The Hartree–Fock weight in BO₂, from energy moments

BO₂ is linear, in the order O–B–O along z. It has O–B = 1.26 Å. Ĥ is the Coulomb Hamiltonian of 11 electrons (10 more are frozen) in 9 orbitals: 4σg² 3σu² 1πu⁴ 1πg³ of Hartree–Fock (ROHF) in cc-pVDZ, and the lowest 3 of the 4 virtual combinations closest to the STO-3G space. Its rounded integrals define a finite-basis problem, not the continuum one. Energies are in mEh, with totals counted from E(ROHF) = −174.408 Eh. The spin-averaged Fock levels are 4σg −703 (86% on O), 3σu −681 (91% on O), 1πu −628/−547, 1πg −547/−329, 2πu 316/335 and 5σg 421 (67% on B). Percentages are uncertified weights of orbitals on sets of like atoms and, below, of vectors in excitations i → a of the ROHF determinant (only the largest are listed).

ψ is the lowest of 756 ²B₃g states (in D₂h), with energy E₀. Bound w = |⟨Φ|ψ⟩|², for the ROHF determinant Φ, from its Lanczos coefficients a_k (diagonal) and b_k, which encode its energy moments, and a sharp floor under the second level. Bounds are rounded outwards. Widths are taken from the printed bounds; other table entries, intermediate steps and diagnostics use unrounded values.

As exceptions, (V/D)², the share of the variance and the share of the slack come from the printed numbers.

The second ²B₃g level (95% 1πu → 2πu), rounded down, is β = 282. A verified Cholesky factorization of Ĥ − β plus a rank-one term proves that only ψ lies below it (this step needs the whole matrix, and is not timed below). So w is Φ's whole weight below 282. These are the heaviest excitations in ψ, each with the norm V and mean energy D of its part of ĤΦ, and the first-order weight (V/D)² (all uncertified):
excitation | coupling V | energy D | (V/D)² | weight in ψ
1πu → 2πu | 216 | 837 | 0.067 | 0.059
1πu² → 2πu² | 170 | 1422 | 0.014 | 0.017
3σu 1πu → 1πg 5σg | 107 | 865 | 0.015 | 0.0069
4σg 1πu → 2πu 5σg | 133 | 1592 | 0.0070 | 0.0061
1πg² → 2πu² | 123 | 1328 | 0.0086 | 0.0031

Their V² make up 83% of the variance, b₁² = 379.79². With a₁ = 0, Cantelli's inequality gives w ≥ 282²/(282² + 379.79²) ≈ 0.355. Next, a₂ = 1540.91, so the Ritz values are 770.455 ∓ √(770.455² + 379.79²) = −88.52 and 1629.43. As E₀ is below the first, averaging (Ĥ − 1629.43)² in Φ gives w ≤ (379.79² + 1629.43²)/1717.95² ≈ 0.949 (Gauss). For the other side, the pivots of the Lanczos matrix minus β start from d₁ = −282, with d₂ = 1540.91 − 282 + 379.79²/282 = 1770.4. Closing the chain with a* = β + b₂²/d₂ = 282 + 968.27²/1770.4 = 811.6 makes β an eigenvalue, with the levels −184.1, 282 and 2254.6 (Gauss–Radau) and the lowest eigenvector (1, −0.4848, 0.4714). No spectrum with these moments has less weight below β (Chebyshev–Markov–Stieltjes), so w ≥ 1/(1 + 0.4848² + 0.4714²) ≈ 0.686.

Repeating this for 10 steps (2 ms to find a_k and b_k), the lowest levels also enclose E₀ (Lehmann, Ritz). The last column uses the uncertified w = 0.8985:
k | a_k | b_k | d_k | a* | E₀ ≥ | E₀ ≤ | w ≥ | w ≤ | width/(1 − w)
1 | 0 | 380 | −282 | −229 | −511.5 | 0 | 0.355 | 1 | 6.4
2 | 1541 | 968 | 1770 | 812 | −184.2 | −88.5 | 0.686 | 0.949 | 2.6
3 | 3170 | 1621 | 2358 | 1396 | −133.3 | −106.0 | 0.819 | 0.922 | 1.0
4 | 4106 | 2111 | 2709 | 1927 | −120.8 | −111.0 | 0.865 | 0.911 | 0.45
5 | 4539 | 2073 | 2612 | 1926 | −116.7 | −113.0 | 0.884 | 0.904 | 0.20
6 | 4343 | 1405 | 2417 | 1099 | −114.84 | −113.93 | 0.8948 | 0.9006 | 0.057
7 | 3141 | 2040 | 2042 | 2320 | −114.51 | −114.13 | 0.8969 | 0.8997 | 0.028
8 | 5079 | 2192 | 2759 | 2023 | −114.37 | −114.22 | 0.8979 | 0.8991 | 0.012
9 | 3880 | 1871 | 1857 | 2167 | −114.326 | −114.266 | 0.89825 | 0.89880 | 0.0054
10 | 3608 | 1556 | 1440 | 1963 | −114.313 | −114.290 | 0.89837 | 0.89861 | 0.0024

At k = 3, 77% of the slack is in the lower bound, whose spectrum puts 0.14 at 282. The true second level has 0.00021, and the heaviest excited levels have 0.012 at 698 (35% 1πu → 2πu), 0.0084 at 733 (35% 3σu 1πu → 1πg 5σg) and 0.011 at 782 (42% 3σu 1πu → 1πg 5σg), uncertified. Lowering β to 84 or −35 would leave w ≥ 0.630 or 0.206. Knowing E₀ = −114.30 would give Eckart's w ≥ 282/396.30 ≈ 0.711, and Gordon's w ≤ 1/(1 + (114.30/379.79)²) ≈ 0.917, and then [0.861, 0.905] at k = 2, [0.887, 0.901] at k = 3 and [0.8944, 0.8994] at k = 4.

Varying O–B, with new orbitals each time:
O–B | b₁ | a₂ | b₂ | β | w ≥ (Cantelli) | w at k = 2 | w later | heaviest excitation
1.10 Å | 371 | 1697 | 901 | 456 | 0.601 | [0.838, 0.959] | [0.9281, 0.9299] at k = 6 | 4.3% 1πu → 2πu
1.26 Å | 380 | 1541 | 968 | 282 | 0.355 | [0.686, 0.949] | [0.8969, 0.8997] at k = 7 | 5.9% 1πu → 2πu
1.50 Å | 392 | 1344 | 995 | 102 | 0.063 | [0.343, 0.932] | [0.8387, 0.8421] at k = 9 | 8.4% 1πu → 2πu
1.70 Å | 394 | 1169 | 933 | 4 | 0.0001 | [0.121, 0.915] | [0.7846, 0.7877] at k = 11 | 10% 1πu → 2πu
2.00 Å | 373 | 893 | 719 | −71 | none | [0.026, 0.884] | [0.7129, 0.7166] at k = 13 | 9.6% 1πu → 2πu

So w falls at each step from 1.10 Å to 2.00 Å.